Quantum Max Cut on a graph with 7 vertices and 12 edges

On 7 qubits, hᵢⱼ = (1 − SWAPᵢⱼ)/2 projects on a singlet. Bound the top eigenvalue λ of Σ hᵢⱼ over the 12 edges 1–2, 1–3, 2–3, 2–4, 2–6, 3–4, 3–5, 4–5, 4–6, 5–6, 5–7, 6–7.

Bounds are rounded outwards (lower ones down, upper ones up). Percentages come from the printed bounds, and the share of λ that the matching achieves is rounded down.

Any state's score bounds λ from below. A maximum cut, {1,3,4,6,7} | {2,5}, misses 1–3, 3–4, 4–6, 6–7, and scores 8/2 as a product state. Singlets on the matching 2–6, 3–4, 5–7 leave 1/4 on the other edges, and score 3 + 9/4 = 5.25.

From above, a star of d edges has Σh ≤ (d+1)/2, so the positive parts of 2⟨h⟩ − 1 form a fractional matching. Its dual, yᵢ + yⱼ ≥ 1 with y = 1/2 on every vertex, gives λ ≤ (12 + 3.5)/2 = 7.75.

Squares of Hermitian operators are nonnegative, and expand by h² = h and {hᵢⱼ, hᵢₖ} = (hᵢⱼ + hᵢₖ − hⱼₖ)/2. Images are under the 4 symmetries generated by (2 3)(5 6) and (1 7)(2 5)(3 6).
  (3 − 2(h₁₂ + h₁₃ + h₂₃))² = 9 − 6(h₁₂ + h₁₃ + h₂₃), weight 1, 2 images
  (3 − 2(h₂₄ + h₂₆ + h₄₆))² = 9 − 6(h₂₄ + h₂₆ + h₄₆), weight 1, 2 images
The weighted sum is ≥ 0, with constant 2×9 + 2×9 = 36. Each coefficient of −h should reach 6:
  1–2, 1–3, 5–7, 6–7: 6
  2–3, 5–6: 6
  2–4, 3–4, 4–5, 4–6: 6
  2–6, 3–5: 6
So λ ≤ 36/6 = 6.

Diagonalization certifies 5.85463 ≤ λ ≤ 5.85464. Measured from the lower end, the stars are 32% off and these squares 2.5%. At level k of a hierarchy, a semidefinite program finds the best sum of squares of degree-k polynomials in Paulis or swaps:
  Pauli level 1 (8 moments): λ ≤ 7.5001, 28% off
  swap level 1 (41 moments): λ ≤ 5.9994, 2.5% off
  Pauli level 2 (41 moments): λ ≤ 5.9303, 1.3% off
  swap level 2 (73 moments, 0.3 s): λ ≤ 5.85464, <0.001% off

Uncertified ⟨h⟩ at swap level 1 (in brackets, the top eigenstate), for one edge of each symmetry class: 0.55 (0.49) on 1–2, 0.41 (0.50) on 2–3, 0.50 (0.50) on 2–4, 0.50 (0.46) on 2–6. The relaxation puts 7.639 on the 21 pairs within {1…7}, where a total spin ≥ 1/2 allows (7 − 1)(7 + 3)/8 = 7.5. That constraint alone gives 5.9815, closing 12% of the gap.

Total spin 7/2 scores 0. For each lower total spin S, the top eigenvalue, and its bound from swap level 1 with ⟨hS²⟩ = S(S+1)⟨h⟩ imposed:
  S = 5/2, irrep [6,1], dimension 7 − 1 = 6: 3; bound 3.001
  S = 3/2, irrep [5,2], dimension 21 − 7 = 14: 5.087; bound 5.123
  S = 1/2, irrep [4,3], dimension 35 − 21 = 14: x/2 ≈ 5.855, where x³ − 28x² + 256x − 764 = 0; bound 5.949
Only S = 1/2 has a bound reaching λ.

By the printed squares alone, the matching achieves 5.25/6 ≥ 87.5% of λ.